Weighted clusters for the spin-1/2 J–Q model on the J₁–J₂ honeycomb lattice, J = (1, 0.6), Q = 0.5

Spins 1/2 sit on the infinite J₁–J₂ honeycomb lattice. Its 2D cell has two sites (A1, A2), and A2(−1,0) is A2 shifted by (−1,0) cells. Each cell's nine bonds form two symmetry classes:
class 1, J₁ = 1: A1–A2, A1–A2(−1,0), A1–A2(0,−1) (first neighbours, making a connected net)
class 2, J₂ = 0.6: A1–A1(1,0), A1–A1(0,1), A1–A1(1,−1), A2–A2(1,0), A2–A2(0,1), A2–A2(1,−1) (second neighbours, making separate nets)
H = Σ J Sᵢ·Sⱼ − Q Σ R counts each bond once, with Q = 0.5 and ħ = 1. Each cell has a term R on the rings A1–A1(1,−1)–A1(1,0)–A2, A1–A1(1,−1)–A2(1,−1)–A1(1,0), A1–A1(1,0)–A1(1,−1)–A2(0,−1), A1–A2(−1,0)–A2(−1,−1)–A2(0,−1), A1–A2(−1,0)–A2(−1,1)–A2 and A1–A2(0,−1)–A2(1,−1)–A2. On a ring 1–2–3–4, R = Π₁₂Π₃₄ + Π₁₄Π₂₃, with the singlet projector Πᵢⱼ = 1/4 − Sᵢ·Sⱼ. Bound the ground-state energy per site, e.

Bounds are rounded outwards (lower ones down, upper ones up), and a tiny safety margin can shift even round values. Unless stated otherwise, gaps and percentages come from the printed numbers.

Let c₁, c₂ be the means of ⟨S·S⟩ over each class and r that of ⟨R⟩ over the rings. Then e = 1.5 c₁ + 1.8 c₂ − 1.5 r. One bond has S·S = −3/4, 1/4 at total spin 0, 1, with levels −0.75, 0.25 in class 1; −0.45, 0.15 in class 2. R lies between 0 and 3/2. Term by term, e ≥ −(9/2) × 0.75 − 3 × 0.45 = −4.7250.

Any state bounds e from above. These repeat a unit along the given cell vectors, perhaps with commuting or disjoint gates on top, so that interval arithmetic can evaluate them on the infinite lattice.
optimized unit | repeated by | e ≤
eight unentangled spins | (2,−2) (1,1) | −0.65 + 10⁻⁶
one 16-site cluster | (3,−2) (1,2) | −0.9360
one 16-site cluster joined by three 4-site gates | (3,−2) (1,2) | −0.9769

For Anderson's cluster bound, spread one cell's total couplings, 3 for c₁, 3.6 for c₂ and −3 for r, over the matching terms in a cluster, to make an operator W. Averaged over its symmetry copies, ⟨W⟩ = 2e in the ground state, so e ≥ λ/2 for its lowest eigenvalue λ. The weights can be tuned, and other terms added with weights that cancel over equivalent places, since neither changes that average. These are six of 50 clusters tried with tuned weights, each the best trade-off of bound and simplicity in its size range, except II, picked as a weaker contrast:
I, a square with two of its 16 neighbours: A1, A2, A2(1,−1), A1(1,−1), A1(1,0), A1(0,1)
II, a class-2 triangle with three of its 15 neighbours: A1, A1(1,0), A1(1,−1), A2, A2(0,−1), A2(1,−1)
III, A1 with seven of its nine neighbours: A1, A2, A2(−1,0), A2(0,−1), A1(1,0), A1(0,1), A1(1,−1), A1(−1,1)
IV, A1 with its nine neighbours and one further site: A1, A2, A2(−1,0), A2(0,−1), A1(−1,0), A1(0,−1), A2(−1,−1), A1(1,−1), A1(−1,1), A1(1,0), A1(0,1)
V, A1 with its nine neighbours and three further sites: A1, A2, A2(−1,0), A2(0,−1), A2(1,−1), A2(−1,1), A2(−1,−1), A1(1,0), A1(−1,0), A1(0,1), A1(0,−1), A1(1,−1), A1(−1,1)
VI, a class-1 bond with its twelve neighbours and two further sites: A1, A2, A1(1,0), A1(0,1), A2(−1,0), A2(0,−1), A1(1,1), A2(−1,−1), A1(1,−1), A1(−1,1), A2(1,−1), A2(−1,1), A1(−1,0), A1(0,−1), A2(1,0), A2(0,1)

The table has certified lower bounds on e, with the number of free weights in brackets. The gap is from a row's best bound to the best trial state's energy, relative to 0.7894, that state's depth below the infinite-temperature energy −0.1875.
cluster | sites | bonds by class | equal weights | tuned weights | added pair terms | added four-site terms | gap | seconds
I | 6 | 5+6 | −2.1088 | −1.6037 (10) | −1.5998 (11) | −1.5023 (24) | 67% | 0.1
II | 6 | 6+6 | −1.9501 | none free | none free | none free | 123% | <0.1
III | 8 | 7+10 | −1.8917 | −1.3754 (9) | −1.3732 (11) | −1.2987 (44) | 41% | 0.3
IV | 11 | 11+17 | −1.6332 | −1.2266 (19) | −1.2214 (29) | not run | 31% | 0.8
V | 13 | 15+21 | −1.3726 | −1.1948 (9) | −1.1852 (13) | −1.1444 (160) | 21% | 45
VI | 16 | 19+28 | −1.3703 | −1.1742 (18) | −1.1618 (32) | not run | 23% | 32
On V, tuned weights close 45% of the gap from −1.3726, added pair terms 2.4% and added four-site terms 10%.

Number the sites of V from 1 to 13. Each row's terms share its weight evenly.
for | terms | equal weight | mean in a ground state of that W | tuned weight
c₁ | 1–2, 1–3, 1–4 | 0.6 | −0.282 | 2.56
c₁ | 2–8, 2–10, 3–9, 3–13, 4–11, 4–12 | 1.2 | −0.172 | 1.37
c₁ | 5–8, 5–12, 6–10, 6–13, 7–9, 7–11 | 1.2 | −0.063 | −0.93
c₂ | 1–8, 1–9, 1–10, 1–11, 1–12, 1–13 | 36/35 | −0.052 | 2.64
c₂ | 2–3, 2–4, 3–4 | 18/35 | 0.021 | 1.21
c₂ | 2–5, 2–6, 3–6, 3–7, 4–5, 4–7 | 36/35 | −0.301 | −0.46
c₂ | 8–10, 9–13, 11–12 | 18/35 | −0.023 | 0.68
c₂ | 8–12, 9–11, 10–13 | 18/35 | −0.610 | −0.47
r | 1–3–6–2, 1–3–7–4, 1–4–5–2 | −0.5 | 0.801 | −0.57
r | 1–8–12–4, 1–12–8–2, 9–11–1–3, 9–11–4–1, 13–1–2–10, 13–10–1–3 | −1 | 0.751 | −1.14
r | 1–12–5–8, 9–1–11–7, 13–1–10–6 | −0.5 | 0.194 | −0.76
r | 8–2–4–5, 9–7–4–3, 10–6–3–2, 11–7–3–4, 12–4–2–5, 13–3–2–6 | −1 | 0.367 | −0.53
Equal weights let c₂ be −0.610 on 8–12 but 0.021 on the equivalent 2–3. Tuning gives these two terms the weights −0.16 and 0.40, and both means become −0.127 in a mixture of the tuned W's lowest states. For total Sᶻ = 1/2, 3/2, 5/2, 7/2, 9/2, W's lowest levels are −2.3895, −2.3815, −2.3441, −2.1392, −1.8728, and no other sector goes below the least of them. With these rounded weights, interval Cholesky factorization proves W ≥ −2.3895, so e ≥ −1.1948.

That optimum still tells apart operators that the lattice makes equivalent. Added terms equalize the sets (a), (b) and (c) in turn, each the best of up to four tried, using three of the four further free weights.
set | added terms | mean just before its turn | weight
(a) | S·S on 5–6, 5–7, 6–7 | −0.096 | −0.21
(a) | S·S on 8–9, 10–11, 12–13 | −0.033 | 0.21
(b) | S·S on 2–7, 3–5, 4–6 | 0.048 | −0.2
(b) | S·S on 8–11, 8–13, 9–10, 9–12, 10–12, 11–13 | 0.085 | 0.2
(c) | S·S on 2–9, 2–11, 3–8, 3–12, 4–10, 4–13 | 0.066 | 0.18
(c) | S·S on 5–10, 5–11, 6–8, 6–9, 7–12, 7–13 | 0.044 | −0.18
The twelve earlier weights are now 2.32, 1.42, −0.74, 3.08, 0.9, −0.83, 0.77, −0.32, −0.64, −0.99, −0.53, −0.84. With this rounding, W ≥ −2.3757, so e ≥ −1.1879, a gain of 0.0069. With unrounded weights, the three steps bring 43.4%, 44.2% and 12.4% of the gain. The table's −1.1852 comes from a separate certificate, with all 13 free weights tuned to seven decimals.

The best lower bound is the table's entry for V with added four-site terms, whose certificate isn't printed. So −1.1444 ≤ e ≤ −0.9769, which is 0.3269 to 0.4944 below the unentangled state's −0.65. Diagonalizing 16 sites with periods (3,−2) (1,2) gives an uncertified −1.0766.
uncertified mean | optimum of cluster V | best trial state | difference × coefficient in e
c₁ | −0.1845 | −0.1841 | 0.0006
c₂ | −0.1194 | −0.0854 | 0.0612
r | 0.4350 | 0.3647 | 0.1055
The last column adds up to 0.1673, which differs from cluster V's gap of 0.1675 owing to rounding.

Retuning cluster V, without added terms, at other values of Q gives these bounds, beside its uncertified means:
Q | e ≥ | c₁ | c₂ | r
−0.1 | −0.4318 | −0.18 | −0.14 | 0.28
0.1 | −0.6545 | −0.19 | −0.13 | 0.44
0.3 | −0.9232 | −0.19 | −0.13 | 0.45
0.7 | −1.4675 | −0.19 | −0.13 | 0.46
0.9 | −1.7409 | −0.19 | −0.12 | 0.46
1.3 | −2.2887 | −0.19 | −0.12 | 0.46
Used as a trial state at another Q, the original ground state has energy e + (−3r)(Q − 0.5), which can't be below that row's bound. Since e ≤ −0.9769, Q = 1.3 gives r ≤ (−2.2887 + 0.9769)/(−2.4) ≤ 0.547 and Q = −0.1 gives r ≥ (−0.4318 + 0.9769)/1.8 ≥ 0.302.